Charge transfer with five strictly correlated electrons on 9 sites of a simple cubic lattice

A finite lattice model has five electrons, at most one per site. The sites are A (0,0,0), B (1,0,0), C (1,1,0), D (1,0,1), E (2,0,1), F (1,1,1), G (0,2,1), H (1,2,1), J (1,0,2). The screened pair energy 100 exp(−r/2)/r is rounded to w = 61, 35, 24, 18, 15, 12, 9 at squared distances r² = 1, 2, 3, 4, 5, 6, 8. For 0 ≤ x ≤ 0.7 the mean occupations are ρ = A 0.3 + x, B 0.65, C 0.85 − x, D 0.95, E 0.4, F 1 − x, G 0.15 + x, H 0.35, J 0.35. A plan is a mixture of configurations (lists of occupied sites) with these means, and V(x) is the least mean repulsion of any plan.

The pair energies are
   B  C  D  E  F  G  H  J
A 61 35 35 15 24 15 12 15
B    61 61 35 35 12 15 18
C       35 24 61 24 35 15
D          61 61 15 18 61
E             35  9 15 35
F                35 61 35
G                   61 12
H                      15

Lower bounds. For a potential u on the sites, let c be the least of repulsion minus summed u over the 126 configurations. Averaging over a plan gives V(x) ≥ c + Σ u_i ρ_i(x), a line of slope u_A + u_G − u_C − u_F. Each u below is optimal at the stated x, and a configuration that attains c is in brackets.
1. At x = 0, u = (26, 92, 106, 141, 52, 152, 0, 43, 43) has c = 386 − 477 = −91 (ACDEF) and Σuρ = 494.55 − 232x, so V ≥ 403.55 − 232x.
2. At x = 0.7, u = (23, 69, 18, 98, 20, 55, 0, 6, 6) has c = 319 − 210 = 109 (ABDEG) and Σuρ = 227.35 − 50x, so V ≥ 336.35 − 50x.
3. Lines 1 and 2 cross at x ≈ 0.37, where u = (47, 105, 90, 131, 47, 121, 0, 20, 38) has c = 354 − 404 = −50 (ABDFG) and Σuρ = 443.4 − 164x, so V ≥ 393.4 − 164x.
4. Lines 1 and 3 cross at x ≈ 0.15, where u = (41, 107, 93, 136, 52, 139, 0, 35, 38) has c = 383 − 458 = −75 (ABDFH) and Σuρ = 475.45 − 191x, so V ≥ 400.45 − 191x.
5. Lines 2 and 3 cross at x ≈ 0.50, where u = (23, 77, 37, 112, 28, 74, 0, 17, 14) has c = 354 − 286 = 68 (ABDFG) and Σuρ = 290.85 − 88x, so V ≥ 358.85 − 88x.
6. Lines 1 and 4 cross at x ≈ 0.08, where u = (46, 112, 106, 141, 52, 152, 0, 43, 43) has c = 383 − 494 = −111 (ABDFH) and Σuρ = 513.55 − 212x, so V ≥ 402.55 − 212x.
7. Lines 3 and 4 cross at x ≈ 0.26, where u = (44, 104, 90, 130, 46, 130, 0, 29, 35) has c = 354 − 408 = −54 (ABDFG) and Σuρ = 451.6 − 176x, so V ≥ 397.6 − 176x.
8. Lines 3 and 5 cross at x ≈ 0.45, where u = (47, 102, 67, 131, 47, 98, 0, 17, 38) has c = 354 − 378 = −24 (ABDFG) and Σuρ = 397.85 − 118x, so V ≥ 373.85 − 118x.
9. Lines 2 and 5 cross at x ≈ 0.59, where u = (23, 71, 31, 100, 22, 68, 0, 17, 8) has c = 354 − 262 = 92 (ABDFG) and Σuρ = 259.95 − 76x, so V ≥ 351.95 − 76x.
10. Lines 4 and 7 cross at x = 0.19, where u = (38, 98, 90, 130, 46, 136, 0, 35, 35) has c = 383 − 437 = −54 (ABDFH) and Σuρ = 454 − 188x, so V ≥ 400 − 188x.
11. Lines 3 and 8 cross at x ≈ 0.43, where u = (61, 116, 81, 159, 61, 112, 0, 17, 52) has c = 354 − 448 = −94 (ABDFG) and Σuρ = 474.15 − 132x, so V ≥ 380.15 − 132x.
12. Lines 3 and 11 cross at x ≈ 0.41, where u = (61, 119, 90, 159, 61, 121, 0, 20, 52) has c = 354 − 460 = −106 (ABDFG) and Σuρ = 493.8 − 150x, so V ≥ 387.8 − 150x.

Upper bounds. At both ends, and wherever the highest line changes, a plan attains it:
x = 0: 0.3 ACDEF + 0.2 BCDFH + 0.15 BCDFJ + 0.15 BDFHJ + 0.1 BCDFG + 0.05 BCEFJ + 0.05 CDEFG costs 0.3·386 + 0.2·443 + 0.15·443 + 0.15·380 + 0.1·400 + 0.05·354 + 0.05·360 = 403.55.
Lines 1 and 6, x = 1/20 = 0.05: 0.35 ACDEF + 0.2 BCDFG + 0.2 BDFHJ + 0.1 BCDFH + 0.05 BCDFJ + 0.05 BCDHJ + 0.05 BCEFJ costs 0.35·386 + 0.2·400 + 0.2·380 + 0.1·443 + 0.05·443 + 0.05·334 + 0.05·354 = 391.95.
Lines 6 and 4, x = 2.1/21 = 0.1: 0.35 ACDEF + 0.25 BCDFG + 0.2 BDFHJ + 0.1 BCDHJ + 0.05 ABDFH + 0.05 BCEFJ costs 0.35·386 + 0.25·400 + 0.2·380 + 0.1·334 + 0.05·383 + 0.05·354 = 381.35.
Lines 4 and 10, x = 0.45/3 = 0.15: 0.35 ACDEF + 0.2 BCDFG + 0.15 BCDHJ + 0.1 ABDFH + 0.1 BDFHJ + 0.05 BDFGJ + 0.05 BEFGJ costs 0.35·386 + 0.2·400 + 0.15·334 + 0.1·383 + 0.1·380 + 0.05·345 + 0.05·261 = 371.8.
Lines 10 and 7, x = 2.4/12 = 0.2: 0.3 ACDEF + 0.15 ABDFH + 0.15 BCDFG + 0.15 BCDHJ + 0.15 BDFGJ + 0.05 ACDEH + 0.05 BEFGJ costs 0.3·386 + 0.15·383 + 0.15·400 + 0.15·334 + 0.15·345 + 0.05·285 + 0.05·261 = 362.4.
Lines 7 and 3, x = 4.2/12 = 0.35: 0.3 ABDFG + 0.2 ACDEH + 0.15 ACDEF + 0.15 BCDHJ + 0.15 BDFGJ + 0.05 BEFGJ costs 0.3·354 + 0.2·285 + 0.15·386 + 0.15·334 + 0.15·345 + 0.05·261 = 336.
Lines 3 and 12, x = 5.6/14 = 0.4: 0.3 ABDFG + 0.3 ACDEH + 0.2 BDFGJ + 0.05 ABEFJ + 0.05 ACDEF + 0.05 BCDGJ + 0.05 BCDHJ costs 0.3·354 + 0.3·285 + 0.2·345 + 0.05·308 + 0.05·386 + 0.05·314 + 0.05·334 = 327.8.
Lines 12 and 11, x = 7.65/18 = 0.425: 0.35 ACDEH + 0.3 ABDFG + 0.2 BDFGJ + 0.075 BCDGJ + 0.05 ABEFJ + 0.025 ABDFJ costs 0.35·285 + 0.3·354 + 0.2·345 + 0.075·314 + 0.05·308 + 0.025·406 = 324.05.
Lines 11 and 8, x = 6.3/14 = 0.45: 0.3 ABDFG + 0.3 ACDEH + 0.2 BDFGJ + 0.05 ABDHJ + 0.05 ABEFJ + 0.05 ACDEG + 0.05 BCDGJ costs 0.3·354 + 0.3·285 + 0.2·345 + 0.05·311 + 0.05·308 + 0.05·268 + 0.05·314 = 320.75.
Lines 8 and 5, x = 15/30 = 0.5: 0.3 ABDFG + 0.2 ACDEH + 0.15 ABDHJ + 0.15 ACDEG + 0.15 BDFGJ + 0.05 BEFGJ costs 0.3·354 + 0.2·285 + 0.15·311 + 0.15·268 + 0.15·345 + 0.05·261 = 314.85.
Lines 5 and 9, x = 6.9/12 = 0.575: 0.3 ABDFG + 0.225 ABDHJ + 0.225 ACDEG + 0.075 ADEFG + 0.075 BDGHJ + 0.05 ACDEH + 0.05 BEFGJ costs 0.3·354 + 0.225·311 + 0.225·268 + 0.075·305 + 0.075·288 + 0.05·285 + 0.05·261 = 308.25.
Lines 9 and 2, x = 15.6/26 = 0.6: 0.25 ABDFG + 0.25 ABDHJ + 0.25 ACDEG + 0.1 ADEFG + 0.1 BDGHJ + 0.05 ABEFG costs 0.25·354 + 0.25·311 + 0.25·268 + 0.1·305 + 0.1·288 + 0.05·276 = 306.35.
x = 0.7: 0.2 ABDGH + 0.2 ADEFG + 0.15 ABDGJ + 0.15 ABDHJ + 0.15 ACDEG + 0.05 ABDEG + 0.05 ABDFG + 0.05 ABFGJ costs 0.2·305 + 0.2·305 + 0.15·305 + 0.15·311 + 0.15·268 + 0.05·319 + 0.05·354 + 0.05·262 = 301.35.
Mixing neighbouring plans attains it in between, so V is exact throughout. Its greatest sag below its end-to-end chord is 17.45, and relative to that the largest gap was 86% with 2 lines, 20% with 3 or 4, 7.8% with 5 to 7, 2.0% with 8 to 10 and 1.1% with 11.

At a kink two potentials are optimal, so their difference stops a combination of counts n from fluctuating:
x | slope | in every optimal plan
0.05 | −232 → −212 | n(AB) = 1
0.1 | −212 → −191 | 5n(EG) − 3n(H) − 8n(CF) = −11, and also n(AGJ) = 1
0.15 | −191 → −188 | n(GH) − n(DE) − 2n(B) = −2, and also n(DEGH) = 2
0.2 | −188 → −176 | n(AB) − n(FH) = 0
0.35 | −176 → −164 | 2n(AJ) − n(CG) − 10n(FH) = −9, and also n(AJ) = 1
0.4 | −164 → −150 | 2n(D) + n(ABEJ) = 4
0.425 | −150 → −132 | 3n(CF) + n(BH) = 4
0.45 | −132 → −118 | n(GH) − n(D) = 0
0.5 | −118 → −88 | 24n(GH) + 5n(DE) − n(B) − 6n(C) = 28, and also n(BC) = 1
0.575 | −88 → −76 | n(AGH) − n(D) = 1
0.6 | −76 → −50 | 2n(AG) − 9n(H) − 11n(CF) = −7, and also n(AGH) = 2
For any bias b between −118 and −88, V(x) − bx is least at x = 0.5.